Sturmian bounds for H₅⁴⁺ as a piece of the body-centred cubic lattice

Nuclei 1–5, each of charge 1, are fixed at (0,0,0), (0,2,0), (1,1,1), (2,0,0) and (2,2,2), in units of 3/√3. An electron in ℝ³, at distances r₁, …, r₅ from them, has H = −½Δ − 1/r₁ − … − 1/r₅ in atomic units. We enclose its ground energy E.

Bounds are rounded outwards (lower ones down, upper ones up), and the ratios Mv/v up for E's lower bound and down for its upper one. Gaps and percentages of −E come from the printed bounds.

The point group Cs makes the sites within {2,4} equivalent. The table gives the distances Rᵢⱼ, the potential of the other charges Zⱼ, and ⟨H⟩ (rounded up) in each nucleus's own 1s orbital. Distances, overlaps and matrices are shown rounded, but used unrounded.
site | to 1 | to 2 | to 3 | to 4 | to 5 | Σ Zⱼ/Rᵢⱼ | 1s energy
1 | 0 | 3.46 | 3 | 3.46 | 6 | 1.08 | −1.57
2 | 3.46 | 0 | 3 | 4.90 | 4.90 | 1.03 | −1.52
3 | 3 | 3 | 0 | 3 | 3 | 1.33 | −1.82
5 | 6 | 4.90 | 3 | 4.90 | 0 | 0.908 | −1.40
Site 3 gives E ≤ −1.82, and merging all 5 units of charge gives E ≥ −12.5.

In the inner product of −½Δ + k²/2, k/rᵢ = Σₙ Pᵢₙ/n, where Pᵢₙ projects on the n² Sturmians of shell n about site i (hydrogen orbitals, all with exponent k). So H ≥ −k²/2 exactly when K = Σ ZᵢPᵢₙ/n is at most k (Birman–Schwinger). Past shell N, replacing 1/n by 1/(N+1) raises K and gives a lower bound on E, while replacing it by 0 gives an upper bound. As Σₙ Pᵢₙ = 1, either leaves a finite matrix.

For N = 1, K ≤ 2.5 + ½Σ ZᵢPᵢ₁, and that sum's nonzero eigenvalues are those of Mᵢⱼ = S(Rᵢⱼ)Zⱼ, with the overlap S(R) = (1+kR)e^(−kR). For a positive v, the top one lies between the least and greatest (Mv)ᵢ/vᵢ (Collatz–Wielandt). At k = 3.05, S(3) = 0.0011 and the rest are under 0.0005. With v = 1 the greatest ratio is 1.005. So K ≤ 2.5 + 1.005/2 ≤ 3.05, and E ≥ −4.65125.
For the upper bound, K ≥ Σ ZᵢPᵢ₁. At k = 1.25, S(3) = 0.112, S(3.46) = 0.070, S(4.90) = 0.016 and S(6) = 0.0047. Here are M, with its columns summed over equivalent sites, and a v:
M | 1 | 2,4 | 3 | 5 | v | Mv/v
1 | 1 | 0.140 | 0.112 | 0.005 | 2 | 1.310
2 | 0.070 | 1.016 | 0.112 | 0.016 | 2 | 1.261
3 | 0.112 | 0.223 | 1 | 0.112 | 3 | 1.260
5 | 0.005 | 0.031 | 0.112 | 1 | 1 | 1.406
So K reaches 1.260 ≥ 1.25, and E ≤ −0.78125.

More shells, with k tuned, give these bounds in interval arithmetic. Only functions invariant under Cs are needed, as the ground state is positive.
N | functions | tail 5/(N+1) | lower | upper | gap/(−E) | time
1 | 4 | 5/2 | −4.51 | −0.80 | 198% | 40 ms
2 | 17 | 5/3 | −2.76 | −1.09 | 89% | 40 ms
3 | 44 | 5/4 | −2.14 | −1.43 | 38% | 30 ms
4 | 90 | 1 | −1.97 | −1.68 | 15% | 50 ms
6 | 259 | 5/7 | −1.901 | −1.850 | 2.7% | 0.1 s
8 | 564 | 5/9 | −1.889 | −1.866 | 1.2% | 0.3 s
12 | 1742 | 5/13 | −1.8827 | −1.8757 | 0.37% | 6.5 s
From N = 8 to 12 the gap falls like N^−2.9. The upper bound passes site 3's −1.82 by N = 6. An uncertified Ritz calculation in 251 Gaussians gives −1.8799.

A cut only misprices the weight beyond it. Here, uncertified, are the N = 12 trial state's weights ⟨Pᵢₙ⟩ in percent, the Gaussians' ⟨1/rᵢ⟩ = −∂E/∂Zᵢ, and the same derivative of the N = 2 lower bound.
site | n=1 | 2 | 3 | 4 | 5 | 6 | n>6 | ⟨1/rᵢ⟩ | at N=2
1 | 7.7 | 13.7 | 26.3 | 29.8 | 13.4 | 3.2 | 5.9 | 0.421 | 1.03
2 | 5.0 | 10.6 | 24.4 | 32.8 | 17.7 | 3.2 | 6.3 | 0.380 | 0.967
3 | 52.4 | 28.9 | 11.7 | 4.1 | 1.3 | 0.5 | 1.1 | 0.883 | 1.46
5 | 1.2 | 4.2 | 14.8 | 29.9 | 28.6 | 12.1 | 9.2 | 0.297 | 0.878
So ⟨−½Δ⟩ ≈ −1.880 + 0.421 + 2×0.380 + 0.883 + 0.297 ≈ 0.48. Cutting only some sites from 8 shells to 2 drops the lower bound from −1.889 to −2.153 for {2,4} (14% of −E), −2.046 for {5} (8.4%), −1.993 for {1} (5.5%) and −1.909 for {3} (1.1%).

Taking one nucleus away, with the others fixed, releases its repulsion less the rise in E:
removed | N | new E | repulsion lost | net energy released
1 | 15 | [−1.5348, −1.5314] | [1.0773, 1.0774] | [0.726, 0.737]
2 | 10 | [−1.557, −1.546] | [1.0302, 1.0303] | [0.693, 0.712]
3 | 11 | [−1.336, −1.323] | [1.3333, 1.3334] | [0.773, 0.794]
5 | 11 | [−1.6142, −1.6078] | [0.9082, 0.9083] | [0.633, 0.647]
Losing nucleus 3 provably releases most among these.